Hydrogen in a hard sphere with a field gradient and a square-planar field

In atomic units and without spin, H = ½p² − 1/r + 0.2(2z² − x² − y²) + 0.01(x⁴ − 6x²y² + y⁴) in the continuum ball r < 3, with ψ = 0 at its wall. Enclose E, the lowest level with L_z ≡ 2 mod 4, even parity in y and odd parity in z. Levels are counted within that sector.

Bounds are rounded outwards (lower ones and floors down, upper ones up). Gaps come from the printed numbers.

Split off U = 0.2(2z² − x² − y²) + 0.01(x⁴ − 6x²y² + y⁴), which is at least −1.8 − 0.81 = −2.61 in the ball. The rest separates, and local energies bound its first levels:
level | orbital (m) | at least | with U = −2.61
1 | 4f (2) | 2.203 | −0.407
2 | 6h (2) | 4.398 | 1.788
3 | 5f (2) | 5.405 | 2.795
4 | 8k (2) | 7.109 | 4.499
5 | 8k (6) | 7.109 | 4.499
6 | 7h (2) | 8.786 | 6.176

Try f = r³(3 − r)Y(3, 2), where Y(ℓ, m) are normalized spherical harmonics with Condon–Shortley signs, taken real and going as cos mφ.
  (2z² − x² − y²)Y(3, 2) = r²[(2√11/11)Y(5, 2)], and ⟨r²⟩ = 135/26.
  (x⁴ − 6x²y² + y⁴)Y(3, 2) = r⁴[(8/33)Y(3, 2) − (16√11/429)Y(5, 2) + (4√858/429)Y(7, 6) + (0.022839)Y(7, 2)], and ⟨r⁴⟩ = 2673/91.
With ⟨½p²⟩ = 55/18 and ⟨1/r⟩ = 11/24, E ≤ 55/18 − 11/24 + 0.071209 ≤ 2.669, and the variance is 5.333. Temple's bound E ≥ ⟨H⟩ − variance/(ρ − ⟨H⟩) needs a floor ρ under level 2 but above ⟨H⟩, and 1.788 is too low.

To raise it, replace U by sU − 2.61(1 − s), so that every level rises with s. A floor ρ for one level then stays valid at larger s. There, each negative root of (H − ρ)v = μ(H − ρ)²v in a basis gives a floor ρ + 1/μ for one of the levels below (Lehmann). With 100 polynomials, and each s chosen beforehand from their Ritz values:
s | floor used | new floors, from level 1 | seconds, given the matrices
0.5 | 6.176 for level 6 | 0.895, 3.242, 4.128, 5.536, 6.035 | 0.005
0.7 | 6.035 for level 5 | 1.401, 3.803, 4.667, 5.944 | 0.006
1 | 5.944 for level 4 | 2.146, 4.625, 5.480 | 0.005
With ρ = 4.625 as the floor for level 2, the single function f gives about 2.6684 − 5.333/1.957, so E ≥ −0.1. Four orthogonal functions, each normalized, do better:
function | row of H | row of H² | coefficient
r³(3 − r)Y(3, 2) | 2.66843, 1.39592, 0.61327, −0.00888 | 12.4531, 25.8825, 5.7356, 2.8126 | 50
r³(3 − r)(r − 9/4)Y(3, 2) | 1.39592, 6.98483, 0.31215, 0.48311 | 25.8825, 100.9271, 6.6231, 12.2757 | −13
r⁵(3 − r)Y(5, 2) | 0.61327, 0.31215, 5.86527, 2.91842 | 5.7356, 6.6231, 57.6152, 105.0512 | −7
r⁵(3 − r)(r − 39/16)Y(5, 2) | −0.00888, 0.48311, 2.91842, 12.72366 | 2.8126, 12.2757, 105.0512, 358.3214 | 2
That mixture has ⟨H⟩ ≈ 5894.01696/2722 ≈ 2.16533, ⟨H²⟩ ≈ 12971.8445/2722 ≈ 4.7656 and variance 0.0769, so 2.134 ≤ E ≤ 2.166.

Lehmann's lower bound is Temple's for the best mixture. Here it and Ritz's upper bound use polynomials in r, x, y and z that vanish at the wall, and Δ ≈ 2.48 is the distance to level 2.
degree | functions | Lehmann from 4.625 | Ritz | gap/Δ | seconds, given the matrices
4 | 1 | −0.1 | 2.7 | 1.1 | 0.004
5 | 2 | 2.12 | 2.26 | 0.056 | 0.004
6 | 4 | 2.139 | 2.187 | 0.019 | 0.004
7 | 6 | 2.1450 | 2.1521 | 0.0029 | 0.003
8 | 10 | 2.1461 | 2.1485 | 9.7e-4 | 0.003
10 | 20 | 2.146794 | 2.146852 | 2.3e-5 | 0.003
12 | 35 | 2.1468184 | 2.1468216 | 1.3e-6 | 0.004
14 | 56 | 2.146820960 | 2.146821017 | 2.3e-8 | 0.005
The first floor, 1.788, is below E itself.

The best function has ⟨2z² − x² − y²⟩ ≈ −1.05 (f has 0) and ⟨x⁴ − 6x²y² + y⁴⟩ ≈ 6.00 (f has 7.12), and its largest weights are 0.9587 on Y(3, 2), 0.0403 on Y(5, 2), 5.8e-4 on Y(7, 2), 3.3e-4 on Y(7, 6) and 6.1e-6 on Y(9, 6) (uncertified).

Scaling the applied fields:
factor | steps in s | level 2's floor before | after | lower | upper
0.1 | 1 | 4.137 | 4.433 | 2.20746 | 2.20747
0.3 | 1 | 3.615 | 4.495 | 2.20811 | 2.20812
0.7 | 2 | 2.571 | 4.586 | 2.18424 | 2.18425
1 | 3 | 1.788 | 4.625 | 2.14682 | 2.14683
1.3 | 4 | 1.005 | 4.639 | 2.09458 | 2.09459